N-representability conditions along a potential curve: starting from 8 electrons in 6 orbitals of the singlet N[C]S with its C–S bond stretched to 1.95 Å

We compare three geometries.
A. The singlet CH₃NS (SMILES N[C]S), with its C–S bond stretched from 1.70 to 1.95 Å. Bond lengths in Å: N–C 1.31.
B. The singlet CH₃NS, with its C–S bond stretched from 1.70 to 2.70 Å. Bond lengths in Å: N–C 1.31.
C. The singlet CH₃NS, with its C–S bond stretched from 1.70 to 3.80 Å. Bond lengths in Å: N–C 1.31.

We keep 8 electrons in 6 atom-centred combinations of RHF/def2-SVP orbitals, and freeze the other 24. They are 1 = sp(C), 2 = p(N), 3 = p(C), 4 = p(S), 5 = sp(C→S), 6 = sp(S→C). At B, 2 = pz(N), 3 = pz(C), 4 = pz(S), 5 = p(C→S) and 6 = p(S→C). At C, 2 = pz(N), 3 = pz(C), 4 = pz(S), 5 = p(C→S) and 6 = p(S→C).

H = Σ h_pq E_pq + ½ Σ (pq|rs)(E_pq E_rs − δ_qr E_ps), where E_pq = a_p†a_q + b_p†b_q, and a and b annihilate up and down electrons. Our bounds are for this finite model, defined by these rounded integrals, with h_pq = h_qp, (pq|rs) = (qp|rs) = (rs|pq) and all others zero. Repulsion integrals under 4 were replaced by their mean field. All energies are in millihartree. H leaves out the nuclear repulsion and the frozen electrons' energy, which change with the geometry, so only the gaps can be compared between geometries. Each integral is given at A/B/C.
h11 = −2964/−2832/−2661, h22 = −2564/−2422/−2301, h33 = −2971/−2680/−2485, h44 = −2418/−2147/−1924, h55 = −3215/−2721/−2460, h66 = −2771/−2325/−1969, h15 = −171/−136/−57, h16 = −78/−42/−12, h23 = −109/−117/−119, h24 = 7/4/1, h34 = −55/−12/−4, h56 = −320/−66/13
(11|11) = 636/646/644, (11|22) = 296/292/290, (11|33) = 548/563/567, (11|44) = 229/186/140, (11|55) = 529/547/550, (11|66) = 282/224/158, (22|22) = 697/702/705, (22|33) = 346/347/348, (22|44) = 181/147/114, (22|55) = 333/339/344, (22|66) = 213/173/130, (33|33) = 630/626/627, (33|44) = 246/186/135, (33|55) = 588/550/542, (33|66) = 306/223/153, (44|44) = 474/468/466, (44|55) = 289/204/141, (44|66) = 448/416/403, (55|55) = 736/610/584, (55|66) = 388/254/163, (66|66) = 571/485/446
(13|13) = 78/94/97, (15|15) = 52/87/95, (16|16) = 5/0/0, (23|23) = 6/6/6, (35|35) = 50/33/31, (46|46) = 41/29/25, (56|56) = 15/7/0
(11|15) = 0/−9/−6, (11|16) = 23/4/0, (11|23) = −15/−16/−16, (11|34) = −8/−4/0, (11|56) = −9/−17/−15, (22|15) = −17/−11/−6, (22|16) = 4/5/0, (22|23) = −10/−11/−11, (22|56) = 0/−6/−8, (33|15) = 20/9/0, (33|16) = 14/4/0, (33|23) = −9/−8/−7, (33|34) = −8/−5/0, (33|56) = 0/−15/−15, (44|15) = 24/25/15, (44|16) = −15/−7/0, (44|56) = 7/0/0, (55|15) = 52/33/10, (55|16) = 8/5/0, (55|23) = −13/−9/−8, (55|56) = 15/−11/−15, (66|15) = 35/36/19, (66|16) = −17/−6/0, (66|23) = −4/0/0, (66|34) = 4/0/0, (66|56) = 29/6/0
(12|13) = −7/−9/−10, (12|35) = −4/0/0, (13|25) = −5/0/0, (13|35) = 29/12/0, (13|36) = 4/0/0, (13|45) = 4/0/0, (13|46) = 8/4/0, (15|16) = −6/−5/0, (15|23) = −5/0/0, (15|56) = 9/8/0, (25|35) = −4/0/0, (34|56) = 4/0/0, (35|45) = 4/0/0, (35|46) = 11/0/0, (36|46) = 5/0/0

We want one set of conditions that bounds the energy E of the lowest singlet well at all three geometries. Which are needed where? The variational 2-RDM (two-electron reduced density matrix) lower bound, or bootstrap, is a semidefinite program. Its unknowns are the one- and two-body moments (expectation values), and it minimizes ⟨H⟩ under conditions that the true state meets. The moments that it finds, the minimizer, need not be those of any state. They can be taken real, and averaged over spin rotations and the changes of orbitals' signs that leave H unchanged. We start with the sum rules ⟨N⟩ = 8, ⟨E_pq N⟩ = 8⟨E_pq⟩ and ⟨S²⟩ = 0, and with ⟨O†O⟩ ≥ 0 for every O that removes two electrons (the P condition), adds two (Q) or moves one (G). At each step we try further conditions, going on to larger ones, up to a limit, if none gains much. We shortlist them by their results, and from that list keep the cheapest that lowers the largest gap at least nine tenths as much as the best.

For orbital 1, say, α1 = a1†a1, β1 = b1†b1, α1′ = 1 − α1, n1 = E11, m1 = 2 − n1, q1 = n1 − 1, S1 is its spin, and z1 and s1 project on zero and single occupation. Numbers are computed in floating point unless they are called proved. Proved bounds are rounded outwards. Unproved energies and gains can be off by 1 in their last digit, as we round them so that they add up. Working uses the printed numbers, an expectation value given without working uses the unrounded moments, and a 0 may be a small number rounded.

The upper bounds come from trial states. Their main configurations are given as the number of electrons in each orbital, with their weights rounded down.
At A, the lowest singlet eigenvector is at −13455.308, with 220211 31.9%, 211211 20.8%, 220202 11.8%, 211202 9.7%, 220220 8.8%, 211220 4.6%.
At B, the lowest singlet eigenvector is at −11917.031, with 220211 37.4%, 211211 24.1%, 220202 14.8%, 211202 14.3%, 220220 2.6%, 211220 1.3%.
At C, the lowest singlet eigenvector is at −10927.383, with 220211 50.5%, 211211 29.5%, 211202 8.1%, 220202 7.5%, 202211 1.0%, 022211 1.0%.

Step 1. P, Q and G leave gaps of 1.988, 3.165 and 3.639.

We look at A. We show a few of the moments, rounded, in units of 10⁻⁴. We mostly pick ones that differ a lot from the trial state's, or that a test below depends on.
moment | meaning | trial state | minimizer
S2·S5 | spin correlation of p(N) and sp(C→S) | −72 | −169
S3·S5 | spin correlation of p(C) and sp(C→S) | 82 | 174
S3·S6 | spin correlation of p(C) and sp(S→C) | −86 | −187
S5·S6 | spin correlation of sp(C→S) and sp(S→C) | −4405 | −4441
E51 | an electron from sp(C) to sp(C→S) | 73 | 68
E51² | a pair from sp(C) to sp(C→S) | −363 | −441
E61E56 | electrons from sp(C) to sp(S→C) and from sp(S→C) to sp(C→S) | −242 | −139
Against the trial state, the minimizer changes the terms of H that move no electrons by −2.18. Among the others, it saves most on moving an electron from sp(C) to sp(C→S) (−0.80), then a pair from sp(C) to sp(C→S) (−0.41), then two electrons from sp(C) and sp(C→S) to p(C) (−0.27).

To find the numbered tests, we scan thousands of simple inequalities at the minimizer, and pick a few that it breaks, favouring short ones with a large estimated gain.

Erdahl's T2 condition is ⟨O†O + OO†⟩ ≥ 0 for any sum O of products of a creator followed by two annihilators. The three-body terms cancel.
(1) This tests the amplitude for moving a pair from sp(C) to sp(S→C) with the T2 operators u = b1†a5a6, v = b1†a1a6 and w = b6†a1a5, writing (u,v) for ⟨u†v + vu†⟩.
(u,u) = ⟨β1′α5α6 + β1α5′α6′⟩ = ⟨¼ − ¼ q5 − ¼ q6 + ¼ m1q5 + ¼ m1q6 + ¼ q5q6 + ⅓ S1·S5 + ⅓ S1·S6 + ⅓ S5·S6⟩ = 2500 − ¼(−1183) − ¼(1235) + ¼(37) + ¼(48) + ¼(−4024) + ⅓(−9) + ⅓(1) + ⅓(−4441) = 19.25
(v,v) = ⟨α1β1′α6 + α1′β1α6′⟩ = ⟨½ m1 − z1 + ⅔ S1·S6⟩ = ½(237) − 108 + ⅔(1) ≈ 11.2
(w,w) = ⟨α1α5β6′ + α1′α5′β6⟩ = ⟨¼ + ¼ q5 − ¼ q6 − ¼ m1q5 + ¼ m1q6 − ¼ q5q6 + ⅓ S1·S5 + ⅓ S1·S6 + ⅓ S5·S6⟩ = 2500 + ¼(−1183) − ¼(1235) − ¼(37) + ¼(48) − ¼(−4024) + ⅓(−9) + ⅓(1) + ⅓(−4441) ≈ 1421
(u,v) = ⟨−a5†a1 + a5†a1β1′ + a5†a1α6⟩ = ⟨−⅓ E51 + ½ E51m1 + ⅙ E51q6 − ⅙ E61E56⟩ = −⅓(68) + ½(−9) + ⅙(−28) − ⅙(−139) ≈ −8.7
(u,w) = ⟨a6†b6†b1a1⟩ = ⟨½ E61²⟩ = ½(−315) = −157.5
(v,w) = ⟨−a6†b6†b1a5⟩ = ⟨−½ E61E65⟩ = −½(66) = −33
For O = 8u + 6v + w, (O,O) = 64(19.25) + 36(11.2) + 1421 + 96(−8.7) + 16(−157.5) + 12(−33) = −695, which is impossible. The trial state gives 433.

We look at B.
moment | meaning | trial state | minimizer
s2 | pz(N) singly occupied | 4061 | 4149
m1q2 | holes in sp(C) times excess electrons in pz(N) | 288 | 207
S2·S5 | spin correlation of pz(N) and p(C→S) | −112 | −281
S3·S6 | spin correlation of pz(C) and p(S→C) | −115 | −296
E51² | a pair from sp(C) to p(C→S) | −826 | −965
Against the trial state, the minimizer changes the terms of H that move no electrons by −1.36. Among the others, it saves most on moving a pair from sp(C) to p(C→S) (−1.21), then a pair from sp(C) to pz(C) (−0.97), then an electron from sp(C) to p(C→S) (−0.91).

(2) An orbital that is empty or doubly occupied acts as a spin ½ (Anderson's pseudospin), which adding a pair flips. W = ¼[(n1 − 1)(n2 − 1) − (E12² + E21²)] is a product of the pseudospins of sp(C) and pz(N). It is ¼ or −¾ if neither is singly occupied, and otherwise 0. So W ≤ ¼(1 − s2).
⟨¼(1 − s2) − W⟩ = ⟨¼ − ¼ q2 − ¼ s2 + ¼ m1q2 + ½ E21²⟩ = 2500 − ¼(5528) − ¼(4149) + ¼(207) + ½(−289) = −12, which is impossible. The trial state gives 25.1. Mixing in 12/37.1 ≈ 32% of the trial state would repair it, so alone it can close at most that much of the gap.

We look at C.
moment | meaning | trial state | minimizer
z1 | sp(C) empty | 150 | 187
S1·S6 | spin correlation of sp(C) and p(S→C) | −11 | −51
S3·S5 | spin correlation of pz(C) and p(C→S) | 164 | 373
S3·S6 | spin correlation of pz(C) and p(S→C) | −178 | −380
E51² | a pair from sp(C) to p(C→S) | −453 | −602
Against the trial state, the minimizer changes the terms of H that move no electrons by −1.29. Among the others, it saves most on moving a pair from sp(C) to p(C→S) (−1.41), then a pair from sp(C) to pz(C) (−0.93).

(3) The spin of sp(C) can't pair fully with pz(N) and p(S→C) at once. They have spin j ≤ 1, and its product with a spin ½ is at least −(j + 1)/2. So S1·(S2 + S6) ≥ −s1.
⟨s1 + S1·S2 + S1·S6⟩ = 24 + (−9) + (−51) = −36, which is impossible. The trial state gives 5.4.

(4) The spin of p(S→C) can couple to sp(C) only while that holds one electron, and S1·S6 is −¾ in a singlet and ¼ in a triplet. So S1·S6 ≥ −¾ s1.
⟨¾ s1 + S1·S6⟩ = ¾(24) + (−51) = −33, which is impossible. The trial state gives 1.6.

T1 is like T2, but for products of three annihilators. T2′ extends T2 by letting each of its two squares add its own single annihilators, on any of the same orbitals, to O. Braces limit O to some orbitals. Three sets in braces give the orbitals for each of O's three factors. Doublet or quartet limits O to that spin. We can ask that a few orbitals have a positive reduced density matrix, with only the electron numbers and spins that the other orbitals can complete. Its higher moments are new unknowns, shared with any other condition on those orbitals.
A condition's cost is its number of Lagrange multipliers: one for an equation or inequality, and r(r + 1)/2 for each spin block with r rows, which makes 2034 for P, Q and G. Its gain is the rise in the bound when we add it and solve again.
To search for good orbitals for a type of condition, we estimate the gains of many choices at one geometry, solve with up to three of the most promising, and list the best at that geometry. Other candidates may just take the orbitals of a numbered test. In all we solve with 24 conditions, and list 12.
condition | cost | gain at A | gain at B | gain at C | largest gap
(2) alone | 1 | 0.000 | 0.032 | 0.289 | 3.350
(3) alone | 1 | 0.000 | 0.000 | 0.172 | 3.467
density matrix of {1,6} | 15 | 0.000 | 0.001 | 0.249 | 3.390
(4) for every choice of orbitals | 30 | 0.000 | 0.000 | 0.237 | 3.402
(3) for every choice of orbitals | 60 | 0.000 | 0.000 | 0.184 | 3.455
T2′ on {1,6} | 81 | 0.000 | 0.001 | 0.249 | 3.390
T2′ on {1,5,6}†{1}{5} | 84 | 0.000 | 0.027 | 0.218 | 3.421
density matrix of {1,5,6} | 91 | 0.390 | 0.540 | 0.525 | 3.114
T2′ on {1,5}†{6}{1,5} | 115 | 0.019 | 0.170 | 0.453 | 3.186
(1) for every choice of orbitals | 120 | 0.037 | 0.000 | 0.085 | 3.554
T1 on {1,2,3,5} | 220 | 0.000 | 0.168 | 0.946 | 2.997
quartet T2 on {1,2,3,6} | 300 | 0.004 | 0.270 | 0.975 | 2.895
We keep quartet T2 on {1,2,3,6}, and the gaps become 1.984, 2.895 and 2.664.

Step 2. The largest gap is at B.
moment | meaning | trial state | minimizer
S3·S5 | spin correlation of pz(C) and p(C→S) | 106 | 265
S3·S6 | spin correlation of pz(C) and p(S→C) | −115 | −286
E51² | a pair from sp(C) to p(C→S) | −826 | −984
E51n5 | an electron from sp(C) to p(C→S), times electrons in p(C→S) | 430 | 284
E51E61 | electrons from sp(C) to p(C→S) and from sp(C) to p(S→C) | 828 | 1005

(5) This tests the amplitude for moving two electrons from sp(C) to p(C→S) and p(S→C) with the T2 operators u = b1†a5a6, v = b5†a5a6 and w = b5†a1a5.
(u,u) = ⟨β1′α5α6 + β1α5′α6′⟩ = ⟨¼ − ¼ q5 − ¼ q6 + ¼ m1q5 + ¼ m1q6 + ¼ q5q6 + ⅓ S1·S5 + ⅓ S1·S6 + ⅓ S5·S6⟩ = 89
(v,v) = ⟨α5β5′α6 + α5′β5α6′⟩ = ⟨½ s5 + ⅔ S5·S6⟩ = 12
(w,w) = ⟨α1α5β5′ + α1′α5′β5⟩ = ⟨½ s5 + ⅔ S1·S5⟩ = 3166
(u,v) = ⟨b5†b1 − b5†b1α5 − b5†b1α6⟩ = ⟨⅙ E51 − ½ E51n5 − ⅓ E51q6 − ⅙ E61E56⟩ = 21
(u,w) = ⟨a6†b5†b1a1⟩ = ⟨½ E51E61⟩ = 502
(v,w) = ⟨−a6†a1α5 + a6†a1β5⟩ = ⟨⅙ E61 + ⅙ E61q5 + ⅓ E51E65⟩ = −88
For O = 5u − 5v − w, (O,O) = 25(89) + 25(12) + 3166 − 50(21) − 10(502) + 10(−88) = −1259, which is impossible. The trial state gives 390.

We solve with 19 conditions, and list 9.
condition | cost | gain at A | gain at B | gain at C | largest gap
(5) with any coefficients | 6 | 0.001 | 0.068 | 0.023 | 2.827
T2′ on {1,2} | 81 | 0.000 | 0.000 | 0.000 | 2.895
density matrix of {1,5,6} | 91 | 0.402 | 0.480 | 0.317 | 2.415
T1 on {1,3,5,6} | 220 | 0.109 | 0.265 | 0.163 | 2.630
T2′ on {1,5}†{5,6}{1,5,6} | 274 | 0.130 | 0.235 | 0.110 | 2.660
quartet T2 on {1,2,3,5} | 300 | 0.056 | 0.379 | 0.402 | 2.516
quartet T2 on {2,3,5,6} | 300 | 0.083 | 0.314 | 0.477 | 2.581
density matrix of {1,3,5,6} | 507 | 1.317 | 1.889 | 1.264 | 1.400
T2′ on {1,5,6}†{1,5}{1,5,6} | 510 | 0.255 | 0.364 | 0.241 | 2.531
We keep the density matrix of {1,3,5,6}, and the gaps become 0.667, 1.006 and 1.400.

Step 3. The largest gap is at C.
moment | meaning | trial state | minimizer
q3 | excess electrons in pz(C) | −5630 | −5554
S2·S3 | spin correlation of pz(N) and pz(C) | −2855 | −2905
S3·S5 | spin correlation of pz(C) and p(C→S) | 164 | 209
S3·S6 | spin correlation of pz(C) and p(S→C) | −178 | −232
E51² | a pair from sp(C) to p(C→S) | −453 | −497

(6) An odd number of electrons in pz(N), pz(C) and pz(S) leaves a net spin. With Y = q2 + q3 + m4 − 1 and T = S2 + S3 + S4, Y + 2Tz is odd, so its square is at least 1, and averaging over rotations gives 3Y² + 4T² ≥ 3.
⟨Y²⟩ = ⟨3 − 2 q2 − 2 q3 − m4 − s2 − s3 + 2 z4 + 2 q2q3 + 2 q2m4 + 2 q3m4⟩ = 30000 − 2(5823) − 2(−5554) − 45 − 3901 − 3921 + 2(0) + 2(−5857) + 2(29) + 2(−16) = 9907
⟨T²⟩ = ⟨¾ s2 + ¾ s3 + ¾ s4 + 2 S2·S3 + 2 S2·S4 + 2 S3·S4⟩ = ¾(3901) + ¾(3921) + ¾(44) + 2(−2905) + 2(−3) + 2(−14) = 55.5
⟨3Y² + 4T² − 3⟩ = 3(9907) + 4(55.5) − 30000 = −57, which is impossible. The trial state gives 107.

We solve with 14 conditions, and list 6.
condition | cost | gain at A | gain at B | gain at C | largest gap
(6) for every choice of orbitals | 60 | 0.000 | 0.001 | 0.007 | 1.393
T2′ on {1,2} | 81 | 0.000 | 0.000 | 0.000 | 1.400
density matrix of {2,3,6} | 91 | 0.079 | 0.319 | 0.890 | 0.687
T1 on {1,2,3,5} | 220 | 0.000 | 0.039 | 0.126 | 1.274
density matrix of {1,2,3,5} | 507 | 0.295 | 0.665 | 1.278 | 0.372
T1 on {2,6}{1,3,5}{1,2,3,5,6} | 510 | 0.000 | 0.041 | 0.110 | 1.290
We keep the density matrix of {1,2,3,5}, and the gaps become 0.372, 0.341 and 0.122.

The non-parallelity error, the largest gap less the smallest, has gone from 1.651 to 0.250. For comparison, P, Q and G would leave 1.236, 1.857 and 2.072 with all of T1 at a cost of 2695, or 0.027, 0.033 and 0.039 with all of T2′ at a cost of 30201.

For the conditions that we kept, the Lagrange multipliers write H as a constant plus terms with nonnegative expectation values (a sum-of-squares certificate, too long to print). Rounding them and the trial states, checking in exact arithmetic and rounding the result outwards proves −13455.680 ≤ E(A) ≤ −13455.307, −11917.372 ≤ E(B) ≤ −11917.031 and −10927.505 ≤ E(C) ≤ −10927.382.
Evaluating the certificate in the trial state shows where the remaining gap at A is, rounded so as to add up: 0.030 in P, 0.067 in Q, 0.247 in G, 0.018 in the density matrix of {1,3,5,6} and 0.010 in the density matrix of {1,2,3,5}. The other condition has under 0.001.